Power iteration with two-sided bounds for the quantum Fredrickson–Andersen model on a star with three arms

The bonds ⟨ij⟩ are 1–2, 1–3, 1–4. Each site is 0 or 1 (excited, at energy δ), and at least one is excited. A site flips with amplitude −g times its number of excited neighbours. Enclose the lowest eigenvalue E₀ for
  (a) g = 2; δ = 1
  (b) g = 1; δ = 1
  (c) g = 3; δ = 2
  (d) g = 1 on site 1 and 2 elsewhere; δ = 1

Bounds are rounded outwards (lower ones down, upper ones up). Percentages come from the rounded numbers as printed.

(a) No off-diagonal element is positive, so by Perron–Frobenius some ground state is nonnegative and has every symmetry. Up to the site permutations (2 3 4) and (2 3), the amplitudes (with their weights) are ψ₁ on 1000 (1), ψ₂ on 0100 (3), ψ₃ on 1100 (3), ψ₄ on 0110 (3), ψ₅ on 1110 (3), ψ₆ on 0111 (1), ψ₇ on 1111 (1). The weight w counts the configurations that share an amplitude. H is symmetric for the squared norm Σ wψ², and ⟨H⟩ = Σ wψ(Hψ)/Σ wψ². On the amplitudes, H acts as
  (Hψ)₁ = ψ₁ − 6ψ₃
  (Hψ)₂ = ψ₂ − 2ψ₃
  (Hψ)₃ = −2ψ₁ − 2ψ₂ + 2ψ₃ − 4ψ₅
  (Hψ)₄ = 2ψ₄ − 4ψ₅
  (Hψ)₅ = −4ψ₃ − 4ψ₄ + 3ψ₅ − 2ψ₇
  (Hψ)₆ = 3ψ₆ − 6ψ₇
  (Hψ)₇ = −6ψ₅ − 6ψ₆ + 4ψ₇

For any positive ψ, E₀ lies between the least and the greatest ratio Hψ/ψ (Collatz–Wielandt), taken entry by entry. A well-chosen constant minus H amplifies the ground state. Apply 13 − H repeatedly, removing common factors. Each row gives valid bounds, rounded outwards, with the first entry that sets each, and the best are kept:
ψ | Hψ | least ratio | greatest ratio
(1, 1, 1, 1, 1, 1, 1) | (−5, −1, −6, −2, −7, −3, −8) | −8.0000 (ψ₇) | −1.0000 (ψ₂)
(18, 14, 19, 15, 20, 16, 21) | (−96, −24, −106, −50, −118, −78, −132) | −6.2858 (ψ₇) | −1.7142 (ψ₂)
(330, 206, 353, 245, 378, 286, 405) | (−1788, −500, −1878, −1022, −2068, −1572, −2364) | −5.8371 (ψ₇) | −2.4271 (ψ₂)
The last ψ has ⟨H⟩ = −7391136/1464583 ≤ −5.0465.

Hence −5.8371 ≤ E₀ ≤ −5.0465, a gap of 13% of the trial energy's depth below the best unsymmetrized configuration (at 1). Numerically (uncertified) E₀ ≈ −5.1940, so the lower bound has 81% of the slack.

(b) Now
  (Hψ)₁ = ψ₁ − 3ψ₃
  (Hψ)₂ = ψ₂ − ψ₃
  (Hψ)₃ = −ψ₁ − ψ₂ + 2ψ₃ − 2ψ₅
  (Hψ)₄ = 2ψ₄ − 2ψ₅
  (Hψ)₅ = −2ψ₃ − 2ψ₄ + 3ψ₅ − ψ₇
  (Hψ)₆ = 3ψ₆ − 3ψ₇
  (Hψ)₇ = −3ψ₅ − 3ψ₆ + 4ψ₇

Apply 4 − H repeatedly:
ψ | Hψ | least ratio | greatest ratio
(1, 1, 1, 1, 1, 1, 1) | (−2, 0, −2, 0, −2, 0, −2) | −2.0000 (ψ₁) | 0.0000 (ψ₂)
(3, 2, 3, 2, 3, 2, 3) | (−6, −1, −5, −2, −4, −3, −3) | −2.0000 (ψ₁) | −0.5000 (ψ₂)
(18, 9, 17, 10, 16, 11, 15) | (−33, −8, −25, −12, −21, −12, −21) | −1.8334 (ψ₁) | −0.8888 (ψ₂)
(105, 44, 93, 52, 85, 56, 81) | (−174, −49, −133, −66, −116, −75, −99) | −1.6572 (ψ₁) | −1.1136 (ψ₂)
(594, 225, 505, 274, 456, 299, 423) | (−921, −280, −721, −364, −613, −372, −573) | −1.5506 (ψ₁) | −1.2441 (ψ₆)
The last ψ has ⟨H⟩ = −3319788/2387152 ≤ −1.3906.

Hence −1.5506 ≤ E₀ ≤ −1.3906, a gap of 6.7% of the trial energy's depth below the best unsymmetrized configuration (at 1). Numerically E₀ ≈ −1.3946, so the lower bound has 98% of the slack.

(c) Now
  (Hψ)₁ = 2ψ₁ − 9ψ₃
  (Hψ)₂ = 2ψ₂ − 3ψ₃
  (Hψ)₃ = −3ψ₁ − 3ψ₂ + 4ψ₃ − 6ψ₅
  (Hψ)₄ = 4ψ₄ − 6ψ₅
  (Hψ)₅ = −6ψ₃ − 6ψ₄ + 6ψ₅ − 3ψ₇
  (Hψ)₆ = 6ψ₆ − 9ψ₇
  (Hψ)₇ = −9ψ₅ − 9ψ₆ + 8ψ₇

Apply 11 − H repeatedly:
ψ | Hψ | least ratio | greatest ratio
(1, 1, 1, 1, 1, 1, 1) | (−7, −1, −8, −2, −9, −3, −10) | −10.0000 (ψ₇) | −1.0000 (ψ₂)
(18, 12, 19, 13, 20, 14, 21) | (−135, −33, −134, −68, −135, −105, −138) | −7.5000 (ψ₁) | −2.7500 (ψ₂)
(333, 165, 343, 211, 355, 259, 369) | (−2421, −699, −2252, −1286, −2301, −1767, −2574) | −7.2703 (ψ₁) | −4.2363 (ψ₂)
The last ψ has ⟨H⟩ = −8141568/1260391 ≤ −6.4595.

Hence −7.2703 ≤ E₀ ≤ −6.4595, a gap of 9.6% of the trial energy's depth below the best unsymmetrized configuration (at 2). Numerically E₀ ≈ −6.5125, so the lower bound has 93% of the slack.

(d) Now
  (Hψ)₁ = ψ₁ − 6ψ₃
  (Hψ)₂ = ψ₂ − ψ₃
  (Hψ)₃ = −2ψ₁ − ψ₂ + 2ψ₃ − 4ψ₅
  (Hψ)₄ = 2ψ₄ − 2ψ₅
  (Hψ)₅ = −4ψ₃ − 2ψ₄ + 3ψ₅ − 2ψ₇
  (Hψ)₆ = 3ψ₆ − 3ψ₇
  (Hψ)₇ = −6ψ₅ − 3ψ₆ + 4ψ₇

Apply 3 − H repeatedly:
ψ | Hψ | least ratio | greatest ratio
(1, 1, 1, 1, 1, 1, 1) | (−5, 0, −5, 0, −5, 0, −5) | −5.0000 (ψ₁) | 0.0000 (ψ₂)
(8, 3, 8, 3, 8, 3, 8) | (−40, −5, −35, −10, −30, −15, −25) | −5.0000 (ψ₁) | −1.6666 (ψ₂)
(64, 14, 59, 19, 54, 24, 49) | (−290, −45, −240, −70, −210, −75, −200) | −4.5313 (ψ₁) | −3.1250 (ψ₆)
(482, 87, 417, 127, 372, 147, 347) | (−2020, −330, −1705, −490, −1500, −600, −1285) | −4.1909 (ψ₁) | −3.7031 (ψ₇)
The last ψ has ⟨H⟩ = −5587510/1382255 ≤ −4.0423.

Hence −4.1909 ≤ E₀ ≤ −4.0423, a gap of 2.9% of the trial energy's depth below the best unsymmetrized configuration (at 1). Numerically E₀ ≈ −4.0459, so the lower bound has 98% of the slack.